A stack of six layers of electrons

Fermions with the Coulomb interaction fill parallel planes, each with density 1/(πr_s²) and a neutralizing background in that plane, with no tunnelling. In Hartree units, we bound the ground-state energy per particle, ε, for d = 10, 20 and 50.

Layer | Height z | Charge | r_s | Flavours | Principal masses
1 | 0 | −1 | 15 | 4 | 1, 9
2 | d | −1 | 30 | 1 | 1
3 | 3d | −1 | 30 | 1 | 1, 4
4 | 5d | −1 | 15 | 2 | 1
5 | 6d | −1 | 15 | 1 | 1
6 | 7d | −1 | 20 | 2 | 5

Bounds on ε are rounded outwards (lower ones down, upper ones up). Gaps and the trial's gain come from the printed numbers.

A layer with ν flavours has kinetic energy at least t = 1/(ν m r_s²), and its Fermi sea has the exchange energy −8/(3π√ν r_s), with m the masses' geometric mean and exchange reduced by the ellipse. From above, each layer is independently a sea, a polarized sea or a crystal (a polarized determinant of Gaussians on a triangular lattice). Let x be its share of the particles.

Layer | Share x | t | Exchange | Best state | Kinetic | Potential
1 | 16/65 | 0.000370 | −0.0263 | crystal | 0.00584 | −0.06753
2 | 4/65 | 0.00111 | −0.0283 | crystal | 0.00308 | −0.03426
3 | 4/65 | 0.000556 | −0.0275 | crystal | 0.00228 | −0.03470
4 | 16/65 | 0.00222 | −0.0400 | crystal | 0.00890 | −0.06627
5 | 16/65 | 0.00444 | −0.0566 | crystal | 0.00890 | −0.06627
6 | 9/65 | 0.000250 | −0.0300 | crystal | 0.00225 | −0.05298
So Σxt = 0.00187 and ε ≤ −0.0543.

From below (Onsager, Lieb–Narnhofer), smear each charge of layer i, and its background, over a ball of radius Rᵢ, and let zᵢⱼ be the layers' distances. By Newton's theorem that can only lower repulsion. The smeared energy is positive, once the self-energies 3x/(5R) are added. A sheet's potential is −2πn|z|, so unsmearing the backgrounds costs xᵢ⟨|zᵢⱼ + h − h′| − zᵢⱼ⟩/r_s,j² for each ordered pair of layers, h and h′ being heights in their balls. Within a layer that's 18xR/(35r_s²). For hollow shells 3/5 and 18/35 become 1/2 and 2/3.

d = 10 | 1 | 2 | 3 | 4 | 5 | 6
R | 15.1 | 16.6 | 21.9 | 13 | 12.3 | 15
R/r_s | 1.0 | 0.55 | 0.73 | 0.87 | 0.82 | 0.75
self-energy | 0.00978 | 0.00222 | 0.00169 | 0.01136 | 0.01201 | 0.00554
own background | 0.00850 | 0.00058 | 0.00077 | 0.00731 | 0.00692 | 0.00267
The overlap 4–5 (13 + 12.3 > 10) costs 0.00170, 5–6 (12.3 + 15 > 10) costs 0.00129, 1–2 (15.1 + 16.6 > 10) costs 0.00092, 3–4 (21.9 + 13 > 20) costs 0.00013 and 2–3 (16.6 + 21.9 > 20) costs 0.00006. The remaining overlaps 1–3, 3–5 and 4–6 together cost 0.00004. So ε ≥ 0.00187 − 0.04260 − 0.02675 − 0.00414, which certifies −0.0717.

d = 20 | 1 | 2 | 3 | 4 | 5 | 6
R | 15.8 | 22.3 | 31.5 | 15.5 | 15 | 19
R/r_s | 1.1 | 0.74 | 1.1 | 1.0 | 1.0 | 0.95
self-energy | 0.00935 | 0.00166 | 0.00117 | 0.00953 | 0.00985 | 0.00437
own background | 0.00889 | 0.00078 | 0.00111 | 0.00872 | 0.00844 | 0.00338
The overlap 5–6 (15 + 19 > 20) costs 0.00023, 1–2 (15.8 + 22.3 > 20) costs 0.00022 and 4–5 (15.5 + 15 > 20) costs 0.00015. The remaining overlaps 2–3 and 3–4 together cost less than 0.00001. So ε ≥ 0.00187 − 0.03593 − 0.03132 − 0.00061, which certifies −0.0660.

d = 50 | 1 | 2 | 3 | 4 | 5 | 6
R | 16.2 | 32.4 | 32.4 | 16.2 | 16.2 | 21.6
R/r_s | 1.1 | 1.1 | 1.1 | 1.1 | 1.1 | 1.1
self-energy | 0.00912 | 0.00114 | 0.00114 | 0.00912 | 0.00912 | 0.00385
own background | 0.00911 | 0.00114 | 0.00114 | 0.00911 | 0.00911 | 0.00385
No two layers' balls overlap. So ε ≥ 0.00187 − 0.03349 − 0.03346, which certifies −0.0651.

ε ≥ | d = 10 | d = 20 | d = 50
equal shells | −0.0760 (R = 11.1) | −0.0697 (R = 13.1) | −0.0690 (R = 14.1)
unequal shells | −0.0749 | −0.0686 | −0.0678
unequal balls | −0.0717 | −0.0660 | −0.0651
best gap/0.0562, the trial's gain over Σxt | 31% | 21% | 19%